The curvature of the energy in N for the spin-1/2 XXZ model on a square with a triangular roof

The bonds ⟨ij⟩ are 1–2, 1–4, 1–5, 2–3, 2–5, 3–4. H = Σ J [Δ SᵢᶻSⱼᶻ − SᵢˣSⱼˣ − SᵢʸSⱼʸ], in the sector whose total Sᶻ is N below its maximum. With E(N) the lowest eigenvalue, is G = E(N + 1) + E(N − 1) − 2E(N) positive?
  (a) N = 2; J = 4; Δ = 1
  (b) N = 2; J = 4; Δ = 1/2

Bounds are rounded outwards (lower ones down, upper ones up). Percentages come from the rounded numbers as printed.

(a) Take N = 1. No off-diagonal element is positive, so by Perron–Frobenius some ground state is nonnegative and has every symmetry. Up to the site permutation (1 2)(3 4), the amplitudes (with their weights) are ψ₁ on ↓↑↑↑↑ (2), ψ₂ on ↑↑↓↑↑ (2), ψ₃ on ↑↑↑↑↓ (1). The weight w counts the configurations that share an amplitude. H is symmetric for the squared norm Σ wψ², and ⟨H⟩ = Σ wψ(Hψ)/Σ wψ². On the amplitudes, H acts as
  (Hψ)₁ = −2ψ₁ − 2ψ₂ − 2ψ₃
  (Hψ)₂ = −2ψ₁
  (Hψ)₃ = −4ψ₁ + 2ψ₃
For any positive ψ, the lowest level is a weighted average of the entry-by-entry ratios Hψ/ψ, as the overlap of ψ with that nonnegative ground state shows. So the least ratio is a lower bound (Barta), while ⟨H⟩ is an upper bound. ψ = (17, 8, 11) gives Hψ = (−72, −34, −46), with ratios of about −4.24, −4.25, −4.18. The least gives E(1) ≥ −17/4 = −4.25, and ⟨H⟩ = (−2448 − 544 − 506)/(578 + 128 + 121) = −3498/827 ≤ −4.2297.

Take N = 2. The amplitudes (with their weights) are ψ₁ on ↓↓↑↑↑ (1), ψ₂ on ↓↑↓↑↑ (2), ψ₃ on ↓↑↑↓↑ (2), ψ₄ on ↓↑↑↑↓ (2), ψ₅ on ↑↑↓↓↑ (1), ψ₆ on ↑↑↓↑↓ (2). Now
  (Hψ)₁ = −2ψ₁ − 4ψ₂ − 4ψ₄
  (Hψ)₂ = −2ψ₁ − 4ψ₂ − 4ψ₃ − 2ψ₅ − 2ψ₆
  (Hψ)₃ = −4ψ₂ − 2ψ₆
  (Hψ)₄ = −2ψ₁ − 2ψ₄ − 2ψ₆
  (Hψ)₅ = −4ψ₂ + 2ψ₅
  (Hψ)₆ = −2ψ₂ − 2ψ₃ − 2ψ₄ − 4ψ₆
ψ = (27, 38, 21, 14, 13, 26) gives Hψ = (−262, −368, −204, −134, −126, −250), with ratios of about −9.70, −9.68, −9.71, −9.57, −9.69, −9.62. The least gives E(2) ≥ −68/7 ≥ −9.7143, and ⟨H⟩ = (−7074 − 27968 − 8568 − 3752 − 1638 − 13000)/(729 + 2888 + 882 + 392 + 169 + 1352) ≤ −9.6693.

Take N = 3. The amplitudes (with their weights) are ψ₁ on ↓↓↓↑↑ (2), ψ₂ on ↓↓↑↑↓ (1), ψ₃ on ↓↑↓↓↑ (2), ψ₄ on ↓↑↓↑↓ (2), ψ₅ on ↓↑↑↓↓ (2), ψ₆ on ↑↑↓↓↓ (1). Now
  (Hψ)₁ = −4ψ₁ − 2ψ₃ − 2ψ₄ − 2ψ₅
  (Hψ)₂ = 2ψ₂ − 4ψ₄
  (Hψ)₃ = −2ψ₁ − 2ψ₃ − 2ψ₆
  (Hψ)₄ = −2ψ₁ − 2ψ₂ − 4ψ₄ − 4ψ₅ − 2ψ₆
  (Hψ)₅ = −2ψ₁ − 4ψ₄
  (Hψ)₆ = −4ψ₃ − 4ψ₄ − 2ψ₆
ψ = (26, 13, 14, 38, 21, 27) gives Hψ = (−250, −126, −134, −368, −204, −262), with ratios of about −9.62, −9.69, −9.57, −9.68, −9.71, −9.70. The least gives E(3) ≥ −68/7 ≥ −9.7143, and ⟨H⟩ = (−13000 − 1638 − 3752 − 27968 − 8568 − 7074)/(1352 + 169 + 392 + 2888 + 882 + 729) ≤ −9.6693.

Hence G ≥ −9.7143 − 4.25 − 2·(−9.6693) = 5.3743 and G ≤ −9.6693 − 4.2297 − 2·(−9.7143) = 5.5296, a range of 2.9% of the uncertified numerical value 5.440. So G > 0, and at any chemical potential μ strictly between −5.4193 and −0.045, E − μN is lower at N = 2 than at 1 or 3.

(b) Take N = 1. Up to the site permutation (1 2)(3 4), the amplitudes (with their weights) are ψ₁ on ↓↑↑↑↑ (2), ψ₂ on ↑↑↓↑↑ (2), ψ₃ on ↑↑↑↑↓ (1). Now
  (Hψ)₁ = −2ψ₁ − 2ψ₂ − 2ψ₃
  (Hψ)₂ = −2ψ₁ − ψ₂
  (Hψ)₃ = −4ψ₁ + ψ₃
ψ = (32, 18, 23) gives Hψ = (−146, −82, −105), with ratios of about −4.56, −4.56, −4.57. The least gives E(1) ≥ −105/23 ≥ −4.5653, and ⟨H⟩ = (−9344 − 2952 − 2415)/(2048 + 648 + 529) ≤ −4.5615.

Take N = 2. The amplitudes (with their weights) are ψ₁ on ↓↓↑↑↑ (1), ψ₂ on ↓↑↓↑↑ (2), ψ₃ on ↓↑↑↓↑ (2), ψ₄ on ↓↑↑↑↓ (2), ψ₅ on ↑↑↓↓↑ (1), ψ₆ on ↑↑↓↑↓ (2). Now
  (Hψ)₁ = −ψ₁ − 4ψ₂ − 4ψ₄
  (Hψ)₂ = −2ψ₁ − 2ψ₂ − 4ψ₃ − 2ψ₅ − 2ψ₆
  (Hψ)₃ = −4ψ₂ − 2ψ₆
  (Hψ)₄ = −2ψ₁ − 2ψ₄ − 2ψ₆
  (Hψ)₅ = −4ψ₂ + ψ₅
  (Hψ)₆ = −2ψ₂ − 2ψ₃ − 2ψ₄ − 3ψ₆
ψ = (30, 38, 25, 18, 16, 29) gives Hψ = (−254, −326, −210, −154, −136, −249), with ratios of about −8.47, −8.58, −8.4, −8.56, −8.5, −8.59. The least gives E(2) ≥ −249/29 ≥ −8.5863, and ⟨H⟩ = (−7620 − 24776 − 10500 − 5544 − 2176 − 14442)/(900 + 2888 + 1250 + 648 + 256 + 1682) ≤ −8.5333.

Take N = 3. The amplitudes (with their weights) are ψ₁ on ↓↓↓↑↑ (2), ψ₂ on ↓↓↑↑↓ (1), ψ₃ on ↓↑↓↓↑ (2), ψ₄ on ↓↑↓↑↓ (2), ψ₅ on ↓↑↑↓↓ (2), ψ₆ on ↑↑↓↓↓ (1). Now
  (Hψ)₁ = −3ψ₁ − 2ψ₃ − 2ψ₄ − 2ψ₅
  (Hψ)₂ = ψ₂ − 4ψ₄
  (Hψ)₃ = −2ψ₁ − 2ψ₃ − 2ψ₆
  (Hψ)₄ = −2ψ₁ − 2ψ₂ − 2ψ₄ − 4ψ₅ − 2ψ₆
  (Hψ)₅ = −2ψ₁ − 4ψ₄
  (Hψ)₆ = −4ψ₃ − 4ψ₄ − ψ₆
ψ = (29, 16, 18, 38, 25, 30) gives Hψ = (−249, −136, −154, −326, −210, −254), with ratios of about −8.59, −8.5, −8.56, −8.58, −8.4, −8.47. The least gives E(3) ≥ −249/29 ≥ −8.5863, and ⟨H⟩ = (−14442 − 2176 − 5544 − 24776 − 10500 − 7620)/(1682 + 256 + 648 + 2888 + 1250 + 900) ≤ −8.5333.

Hence G ≥ −8.5863 − 4.5653 − 2·(−8.5333) = 3.915 and G ≤ −8.5333 − 4.5615 − 2·(−8.5863) = 4.0778, a range of 4.1% of the numerical value 3.972. So G > 0, and at any chemical potential μ strictly between −3.968 and −0.053, E − μN is lower at N = 2 than at 1 or 3.